Charge transfer with three strictly correlated electrons on 10 sites of a kagome lattice

A finite lattice model has three electrons, at most one per site. Along two unit vectors at 60°, the sites are A (3,0), B (2,1), C (4,1), D (1,2), E (2,2), F (3,2), G (4,2), H (0,3), J (2,3), K (1,4):

     A
    B   C
   D E F G
  H   J
     K

The Coulomb pair energy 60/r is rounded to w = 60, 35, 30, 23, 20, 17, 17 at squared distances r² = 1, 3, 4, 7, 9, 12, 13. For 0 ≤ x ≤ 0.4 the mean occupations are ρ = A 0.15, B 0.35, C 0.2, D 0.4 − x, E 0.75 − x, F 0.5, G 0.15, H x, J 0.45, K 0.05 + x. A plan is a mixture of configurations (lists of occupied sites) with these means, and V(x) is the least mean repulsion of any plan.

The pair energies are
   B  C  D  E  F  G  H  J  K
A 60 35 30 35 30 23 20 23 17
B    30 60 60 35 23 30 30 23
C       23 35 60 60 17 30 20
D          60 30 20 60 35 30
E             60 30 35 60 35
F                60 23 60 30
G                   17 35 23
H                      30 35
J                         60

Lower bounds. For a potential u on the sites, let c be the least of repulsion minus summed u over the 120 configurations. Averaging over a plan gives V(x) ≥ c + Σ u_i ρ_i(x), a line of slope u_H + u_K − u_D − u_E. Each u below is optimal at the stated x, and a configuration that attains c is in brackets.
1. At x = 0, u = (7, 35, 14, 32, 70, 49, 9, 0, 42, 5) has c = 125 − 126 = −1 (AEF) and Σuρ = 126.4 − 97x, so V ≥ 125.4 − 97x.
2. At x = 0.4, u = (0, 11, 6, 11, 47, 42, 6, 0, 42, 6) has c = 118 − 89 = 29 (AEJ) and Σuρ = 85.8 − 52x, so V ≥ 114.8 − 52x.
3. Lines 1 and 2 cross at x ≈ 0.24, where u = (7, 29, 14, 29, 66, 51, 14, 0, 44, 7) has c = 125 − 124 = 1 (AEF) and Σuρ = 122.85 − 88x, so V ≥ 123.85 − 88x.
4. Lines 1 and 3 cross at x ≈ 0.17, where u = (7, 34, 14, 32, 69, 49, 9, 0, 42, 5) has c = 125 − 125 = 0 (AEF) and Σuρ = 125.3 − 96x, so V ≥ 125.3 − 96x.
5. Lines 2 and 3 cross at x ≈ 0.25, where u = (0, 11.5, 7, 11, 48, 43, 6.5, 0, 43, 6.5) has c = 118 − 91 = 27 (AEJ) and Σuρ = 87.975 − 52.5x, so V ≥ 114.975 − 52.5x.
6. Lines 3 and 4 cross at x ≈ 0.18, where u = (7, 31, 14, 29, 66, 49, 12, 0, 42, 5) has c = 125 − 122 = 3 (AEF) and Σuρ = 121.25 − 90x, so V ≥ 124.25 − 90x.

Upper bounds. At both ends, and wherever the highest line changes, a plan attains it:
x = 0: 0.35 DEF + 0.15 AEJ + 0.1 BCJ + 0.1 BEG + 0.1 BFJ + 0.1 CEJ + 0.05 BFK + 0.05 DEG costs 0.35·150 + 0.15·118 + 0.1·90 + 0.1·113 + 0.1·125 + 0.1·125 + 0.05·88 + 0.05·110 = 125.4.
Lines 1 and 4, x = 0.1: 0.15 AEJ + 0.15 BFK + 0.15 DEF + 0.15 DEG + 0.1 BCJ + 0.1 BFJ + 0.1 CEJ + 0.1 EFH costs 0.15·118 + 0.15·88 + 0.15·150 + 0.15·110 + 0.1·90 + 0.1·125 + 0.1·125 + 0.1·118 = 115.7.
Lines 4 and 6, x = 1.05/6 = 0.175: 0.225 BFK + 0.175 EFH + 0.15 AEJ + 0.15 DEG + 0.1 BFJ + 0.1 CEJ + 0.075 CDJ + 0.025 BCJ costs 0.225·88 + 0.175·118 + 0.15·118 + 0.15·110 + 0.1·125 + 0.1·125 + 0.075·88 + 0.025·90 = 108.5.
Lines 6 and 3, x = 0.4/2 = 0.2: 0.25 BFK + 0.2 EFH + 0.15 AEJ + 0.1 CDJ + 0.1 CEJ + 0.1 DEG + 0.05 BFJ + 0.05 BGJ costs 0.25·88 + 0.2·118 + 0.15·118 + 0.1·88 + 0.1·125 + 0.1·110 + 0.05·125 + 0.05·88 = 106.25.
Lines 3 and 5, x = 8.875/35.5 = 0.25: 0.25 BFK + 0.25 EFH + 0.15 AEJ + 0.15 CDJ + 0.1 BGJ + 0.05 CEJ + 0.05 EGK costs 0.25·88 + 0.25·118 + 0.15·118 + 0.15·88 + 0.1·88 + 0.05·125 + 0.05·88 = 101.85.
Lines 5 and 2, x = 0.175/0.5 = 0.35: 0.3 BFK + 0.15 AEJ + 0.15 CHJ + 0.15 EFH + 0.1 EGK + 0.05 BGJ + 0.05 CDJ + 0.05 FHJ costs 0.3·88 + 0.15·118 + 0.15·77 + 0.15·118 + 0.1·88 + 0.05·88 + 0.05·88 + 0.05·113 = 96.6.
x = 0.4: 0.35 BFK + 0.2 CHJ + 0.15 AEJ + 0.1 EGK + 0.1 FHJ + 0.05 EFH + 0.05 EGH costs 0.35·88 + 0.2·77 + 0.15·118 + 0.1·88 + 0.1·113 + 0.05·118 + 0.05·82 = 94.
Mixing neighbouring plans attains it in between, so V is exact throughout. Its greatest sag below its end-to-end chord is 3.93, and relative to that the largest gap was 15% with 2 lines, 1.8% with 3, 1.3% with 4 and 0.95% with 5.

At a kink two potentials are optimal, so their difference stops a combination of counts n from fluctuating:
x | slope | in every optimal plan
0.1 | −97 → −96 | n(BE) = 1
0.175 | −96 → −90 | n(G) − n(BDE) = −1
0.2 | −90 → −88 | n(FGJK) − n(B) = 1
0.25 | −88 → −52.5 | 36n(H) + 35n(K) + 34n(J) + 22n(AC) + 21n(G) + 20n(F) + n(B) = 56, and also n(BDE) = 1
0.35 | −52.5 → −52 | 2n(ADH) + n(BGK) = 2
For any bias b between −88 and −52.5, V(x) − bx is least at x = 0.25.